Bounds on the magnetization curve of the spin-1/2 Heisenberg antiferromagnet on a partly bond-decorated triakis triangular lattice, J = (1, 1, 1)

Spins 1/2 sit on the infinite triakis triangular lattice with an extra site on each bond of one kind. Its 2D cell has nine sites (A, B1, B2, C1 to C6), and A(1,0) is A shifted by (1,0) cells. Each cell's 15 bonds form three symmetry classes:
class 1, J₁ = 1: A–A(1,0), A–A(0,1), A–A(1,−1) (original bonds, making a connected net)
class 2, J₂ = 1: A–C1, A–C2, A–C3, A–C4, A–C5, A–C6 (making six-arm stars)
class 3, J₃ = 1: B1–C1, B1–C2(−1,0), B1–C3(0,−1), B2–C4, B2–C5(1,0), B2–C6(0,1) (making three-arm stars)
H = Σ J Sᵢ·Sⱼ − h Σ Sᶻᵢ counts each bond once, with ħ = 1. Bound the ground-state energy per site e at every h ≥ 0, and the field h* at which all spins become polarized.

Decimal bounds and ranges are rounded outwards (lower ends down, upper ends up), the cone's coefficient of sin²θ up and its highest h down. Gaps and the trial energy's size come from the rounded bounds.

Let c₁, c₂, c₃ be the mean of ⟨S·S⟩ over each class, and m that of ⟨Sᶻ⟩, which by site letter is m = (1/9)m(A) + (2/9)m(B) + (2/3)m(C). Then e = (1/3)c₁ + (2/3)c₂ + (2/3)c₃ − hm. A piece with total spin T has Tᶻ ≤ T, so any rising line under its levels, plotted against T, is an operator inequality in Tᶻ. Averaged over the piece's symmetry copies, it holds for these means in any state. S₁, S₂, … are a piece's spins as listed, and a sum of spins shares its letter with its quantum number.

The bond A–A(1,0) has levels −3/4, 1/4 at T = 0, 1, so c₁ ≥ max[−3/4, 2m(A) − 3/4].
The bond A–C1 likewise gives c₂ ≥ max[−3/4, m(A) + m(C) − 3/4].
The bond B1–C1 likewise gives c₃ ≥ max[−3/4, m(B) + m(C) − 3/4].
(a) On the six-arm star {A, C1, C2, C3, C4, C5, C6}, K = S₂+…+S₇ and T = S₁+K give S₁·K = (1/2)T(T+1) − (1/2)K(K+1) − 3/8. Its lowest level for each T is −1, −3/2, −2, 3/2 at T = 1/2, 3/2, 5/2, 7/2, and Tᶻ averages to m(A) + 6m(C). So
  6c₂ ≥ max[−2, (7/2)m(A) + 21m(C) − 43/4].
(b) On the triangle {A, A(1,0), A(0,1)}, T = S₁+S₂+S₃ gives S₁·S₂ + S₁·S₃ + S₂·S₃ = (1/2)T(T+1) − 9/8. Its lowest level for each T is −3/4, 3/4 at T = 1/2, 3/2, and Tᶻ averages to 3m(A). So
  3c₁ ≥ max[−3/4, (9/2)m(A) − 3/2].
(c) On the three-arm star {B1, C1, C2(−1,0), C3(0,−1)}, K = S₂+S₃+S₄ and T = S₁+K give S₁·K = (1/2)T(T+1) − (1/2)K(K+1) − 3/8. Its lowest level for each T is −3/4, −5/4, 3/4 at T = 0, 1, 2, and Tᶻ averages to m(B) + 3m(C). So
  3c₃ ≥ max[−5/4, 2m(B) + 6m(C) − 13/4].

Minimizing e under these, with c₁ ≤ 1/4, c₂ ≤ 1/4, c₃ ≤ 1/4, |m(A)| ≤ 1/2, |m(B)| ≤ 1/2 and |m(C)| ≤ 1/2, gives a broken line:
h | optimal c₁, c₂, c₃ | optimal m(A), m(B), m(C) | e ≥
0 to 24/11 | −1/4, −1/3, −5/12 | 1/12, 0, 1/3 | −7/12 − (25/108)h
24/11 to 3 | −1/4, −1/3, −1/12 | 0, 1/4, 5/12 | −13/36 − (1/3)h
3 to 4 | −1/4, −1/3, 1/6 | 0, 1/2, 5/12 | −7/36 − (7/18)h
4 to 9/2 | −1/4, −5/36, 7/36 | 1/6, 1/2, 4/9 | −5/108 − (23/54)h
9/2 to 8 | −1/4, 1/18, 1/4 | 1/6, 1/2, 1/2 | 13/108 − (25/54)h
above 8 | 1/4, 1/4, 1/4 | 1/2, 1/2, 1/2 | 5/12 − (1/2)h
As e is concave in h, and its slope is at least −1/2, only the corners need proof, each by a positive combination of the inequalities. For example:
  h = 0: e = (2/3)c₂ + (1/3)c₁ + (2/3)c₃ ≥ −2/9 − 1/12 − 5/18 = −7/12
  h = 4: e = (2/9)(−m(B)) + (2/15)(c₂ − m(A) − m(C)) + (2/3)(c₃ − m(B) − m(C)) + (2/45)(12c₂ − 7m(A) − 42m(C)) + (1/3)c₁ ≥ −1/9 − 1/10 − 1/2 − 43/45 − 1/12 = −7/4
  h = 8: e = (10/9)(−m(B)) + (7/3)(−m(C)) + (2/3)(c₃ − m(B) − m(C)) + (1/18)(12c₂ − 7m(A) − 42m(C)) + (1/6)(2c₁ − 3m(A)) ≥ −5/9 − 7/6 − 1/2 − 43/36 − 1/6 = −43/12

Trial states give upper bounds. In the cone state the spins have azimuth 0° at A, 0° at B1, 0° at B2, 180° at C1, 220° at C2, 140° at C3, 180° at C4, 140° at C5, 220° at C6, advancing by 80° and 280° per cell along the axes, and one polar angle θ. So e ≤ −0.2977 sin²θ + (5/12) cos²θ − (1/2)h cos θ, which is least at cos θ ≈ 0.3500 h, up to 1.
State 1 has A, B1 and B2 down and the rest up: c₁ = 1/4, c₂ = −1/4, c₃ = −1/4 and m = 1/6, so e ≤ −1/4 − (1/6)h.
State 2 has A down and the rest up: c₁ = 1/4, c₂ = −1/4, c₃ = 1/4 and m = 7/18, so e ≤ 1/12 − (7/18)h.
State 3 has all spins up: c₁ = 1/4, c₂ = 1/4, c₃ = 1/4 and m = 1/2, so e ≤ 5/12 − (1/2)h.

The pieces are added one at a time below. Gaps are relative to 0.297, the size of the trial energy at h = 0. The last column is what the inequalities allow once e is at most the trial energy, before that is rounded.
h | e ≥ from bonds | with (a) | with (b) | with (c) | e ≤ | gap | m over its saturated value
0 | −1.250 | −0.973 | −0.806 | −0.584 | −0.297 (cone) | 97% | ≤ 0.71
2 | −1.584 | −1.343 | −1.176 | −1.047 | −0.694 (state 2) | 119% | 0.11 to 0.97
4 | −2.139 | −1.917 | −1.750 | −1.750 | −1.583 (state 3) | 56% | 0.54 to 1.00
6 | −2.917 | −2.778 | −2.658 | −2.658 | −2.583 (state 3) | 25% | 0.83 to 1.00

Above h = 8 the lower bound equals the polarized state's energy, so h* ≤ 8. The cone is lower than that state up to h = 2.857. Small tilts εu, with u = 9, 0, 0, −1, −1, −1, −1, −1, −1 on A, B1, B2, C1, C2, C3, C4, C5, C6 and reversed with each step along the first axis, do better. As Σ(uᵢ − uⱼ)² is 648, 600 and 6 by class, they change a cell's energy by ε²/2 times hΣSᵢuᵢ² − ΣJSᵢSⱼ(uᵢ − uⱼ)² = (87/2)h − 627/2, which is negative for h < 209/29. So 7.206 ≤ h* ≤ 8.000.